A ring of 26 squares around 2/5 of a flux quantum

A B C D E ·
· F ○ G H I
J K L M N O
P Q R S T U
V W X Y Z ·

A flux f = 2/5 threads the hole ○, and the lettered unit squares are field-free, with Neumann walls. Bound the lowest eigenvalue λ₁ of the continuum magnetic Laplacian.

Bounds, including those on the difference between two levels, are rounded outwards (lower ones down, upper ones up). Gaps and that difference come from the printed bounds.

For an upper bound, let ψ have constant modulus, and let its phase change only across the strips from the hole to the outside: C and F of length 1; GHI and LRX of length 3. They add like resistors, to Σ1/length = 8/3, so λ₁ ≤ (4π/5)²/(26×8/3) ≤ 0.0912.

From below, split ψ into its means on the squares and a remainder, which costs at least π². That gives 1/λ₁ ≤ 1/a + 1/π², where a is the lowest level of the squares' graph Laplacian, with the phase 4π/5 on KL, QR and WX. Less 0.0296, that matrix has these Gaussian pivots:

square | neighbours | diagonal | pivot
A | B | 0.9704 | 0.970
B | A C F | 2.9704 | 1.940
C | B D | 1.9704 | 1.455
D | C E G | 2.9704 | 2.283
E | D H | 1.9704 | 1.532
F | B K | 1.9704 | 1.202
G | D H M | 2.9704 | 2.374
H | E G I N | 3.9704 | 2.595
I | H O | 1.9704 | 1.585
J | K P | 1.9704 | 1.970
K | F J L Q | 3.9704 | 2.604
L | K M R | 2.9704 | 2.586
M | G L N S | 3.9704 | 3.040
N | H M O T | 3.9704 | 2.968
O | I N U | 2.9704 | 1.765
P | J Q V | 2.9704 | 2.348
Q | K P R W | 3.9704 | 2.884
R | L Q S X | 3.9704 | 3.021
S | M R T Y | 3.9704 | 3.099
T | N S U Z | 3.9704 | 3.041
U | O T | 1.9704 | 0.836
V | P W | 1.9704 | 1.422
W | Q V X | 2.9704 | 1.493
X | R W Y | 2.9704 | 1.491
Y | S X Z | 2.9704 | 1.421
Z | T Y | 1.9704 | 0.0013

All 26 are positive, so a > 0.0296 and λ₁ ≥ 0.0295. On Crouzeix–Raviart triangles of diameter h:

h | edges | Liu's bound | linear Ritz | gap/Ritz | time
1 | 170 | 0.0328 | 0.0423 | 22% | 20 ms
1/2 | 652 | 0.0351 | 0.0390 | 10% | 50 ms
1/4 | 2552 | 0.0362 | 0.0378 | 4.2% | 90 ms
1/8 | 10096 | 0.03663 | 0.03724 | 1.6% | 0.5 s

Given Liu's bound on a higher level, Lehmann–Goerisch with quartic elements encloses two.

f | graph bound | given | λ₁ | λ₂ | strips' bound
1/16 | 0.000942 | λ₃ ≥ 0.315 | 0.001178 to 0.001179 | 0.2665 to 0.2666 | 3π²/13312 ≤ 0.00223
1/8 | 0.00371 | λ₃ ≥ 0.334 | 0.004649 to 0.004650 | 0.2460 to 0.2462 | 3π²/3328 ≤ 0.00890
1/4 | 0.0139 | λ₃ ≥ 0.372 | 0.01747 to 0.01748 | 0.2045 to 0.2046 | 3π²/832 ≤ 0.0356
3/8 | 0.0272 | λ₃ ≥ 0.4 | 0.03402 to 0.03403 | 0.1700 to 0.1701 | 27π²/3328 ≤ 0.0801
2/5 | 0.0295 | λ₃ ≥ 0.404 | 0.03693 to 0.03694 | 0.1649 to 0.1650 | 3π²/325 ≤ 0.0912
7/16 | 0.0322 | λ₃ ≥ 0.408 | 0.04045 to 0.04046 | 0.1590 to 0.1591 | 147π²/13312 ≤ 0.109
1/2 | 0.0342 | λ₃ ≥ 0.411 | 0.04295 to 0.04296 | 0.1550 to 0.1551 | 3π²/208 ≤ 0.143

At f = 1/2 they avoid crossing by 0.112 to 0.113, and the lower quartic state has these probabilities, in percent and uncertified:

0.2 0.1 0.3 1.9 3.1   ·
  · 1.2   ○ 3.2 3.9 4.5
3.8 3.4 4.0 4.4 4.7 5.0
4.6 4.6 4.8 5.1 5.3 5.4
5.0 5.1 5.3 5.5 5.6   ·